Three to six bosons with springs and a Coulomb force in two dimensions: energy bounds

N bosons move in the two-dimensional continuum at zero total momentum, with H = Σpᵢ²/2m + Σv(rᵢⱼ) and
v(r) = r² − 4/r.
Units are ħ = m = 1. Bound the ground-state energy E for N = 3 to 6.

Bounds are rounded outwards (lower ones down, upper ones up), with pair levels rounded down, and ⟨h⟩ and its terms up. Percentages come from the printed numbers, and those after ≤ are rounded up.

Pair bounds. E is at least the number of pairs times the lowest level of h = −a∇² + v. Dropping each pair's overall motion gives a = 1/(N − 1); the Hall–Post identity Σ(pᵢ − pⱼ)² = NΣpᵢ² − (Σpᵢ)² drops nothing and gives a = 2/N. From above, exp(−Σrᵢⱼ²/2Ns) gives each pair ⟨h⟩ = a/2s + 2 s − 4 √(π/2)/√s. Percentages are gaps to the best upper bound, relative to the last trial state's ⟨T⟩, which is in the table of moments.

N = 3. With a = 0.5, E ≥ 3 × (−31.98) = −95.94 (43%); with a ≈ 0.6667, E ≥ 3 × (−23.96) = −71.88 (7.1%, 0.02 s). At s = 0.0176, E ≤ 3 × (18.94 − 37.75) = −56.43; a function of Σrᵢⱼ² reaches −63.80.

N = 4. With a ≈ 0.3333, E ≥ 6 × (−48.0) = −288.0 (66%); with a = 0.5, E ≥ 6 × (−32.0) = −192.0 (11%, 0.01 s). At s = 0.00993, E ≤ 6 × (25.18 − 50.28) = −150.60; a function of Σrᵢⱼ² reaches −163.66.

N = 5. With a = 0.25, E ≥ 10 × (−64.0) = −640.0 (81%); with a = 0.4, E ≥ 10 × (−40.0) = −400.0 (13%, 0.02 s). At s = 0.00636, E ≤ 10 × (31.45 − 62.84) = −313.90; a function of Σrᵢⱼ² reaches −334.20.

N = 6. With a = 0.2, E ≥ 15 × (−80.0) = −1200.0 (92%); with a ≈ 0.3333, E ≥ 15 × (−48.0) = −720.0 (15%, <0.01 s). At s = 0.00442, E ≤ 15 × (37.71 − 75.39) = −565.20; a function of Σrᵢⱼ² reaches −594.26.

Upper bounds from sums of K Gaussians exp(−Σcᵢⱼrᵢⱼ²), symmetrized as needed:
system | K | E ≤ | gap to the best lower bound | time
N = 3 | 1 | −56.44 | 23% | 0.02 s
N = 3 | 4 | −66.70 | 7.7% | 0.2 s
N = 3 | 12 | −67.09 | 7.1% | 0.3 s
N = 3 | 32 | −67.09 | 7.1% | 2.2 s
N = 4 | 1 | −150.6 | 24% | 0.01 s
N = 4 | 4 | −172.3 | 11% | 0.3 s
N = 4 | 10 | −172.8 | 11% | 1.3 s
N = 4 | 24 | −172.9 | 11% | 8.6 s
N = 5 | 1 | −314.0 | 24% | 0.02 s
N = 5 | 2 | −349.2 | 14% | 0.5 s
N = 5 | 6 | −352.5 | 13% | 4.8 s
N = 5 | 14 | −352.7 | 13% | 34 s
N = 6 | 1 | −565.3 | 25% | 0.2 s
N = 6 | 2 | −621.4 | 16% | 8.2 s
N = 6 | 4 | −625.1 | 15% | 25 s
N = 6 | 7 | −625.9 | 15% | 104 s
Temple's inequality is not used, as it needs ⟨H²⟩, which for this potential and these states diverges.

Uncertified moments, in h's lowest level / in the last trial state:
N | ⟨T⟩ | rms r | R: probability of r < R
3 | 72.25 / 67.45 | 0.2034 / 0.1981 | 0.044: 0.099 / 0.085; 0.14: 0.502 / 0.485; 0.39: 0.948 / 0.959
4 | 192.3 / 173.3 | 0.1528 / 0.1470 | 0.033: 0.099 / 0.078; 0.1: 0.476 / 0.447; 0.3: 0.953 / 0.968
5 | 400.3 / 353.2 | 0.1224 / 0.1168 | 0.027: 0.103 / 0.077; 0.084: 0.501 / 0.469; 0.24: 0.952 / 0.971
6 | 720.3 / 626.4 | 0.1020 / 0.09690 | 0.022: 0.099 / 0.071; 0.07: 0.501 / 0.465; 0.2: 0.952 / 0.973
Dividing ⟨h⟩'s excess by h's even-parity gap bounds the chance that a pair is outside that level: (−22.363 + 23.96)/22.49 ≤ 7.2% for N = 3, (−28.81 + 32.0)/29.2 ≤ 11% for N = 4, (−35.27 + 40.0)/36.0 ≤ 14% for N = 5 and (−41.72 + 48.0)/43.0 ≤ 15% for N = 6.

Results. For N = 3, −71.88 ≤ E ≤ −67.09. For N = 4, −192.0 ≤ E ≤ −172.9. For N = 5, −400.0 ≤ E ≤ −352.7. For N = 6, −720.0 ≤ E ≤ −625.9.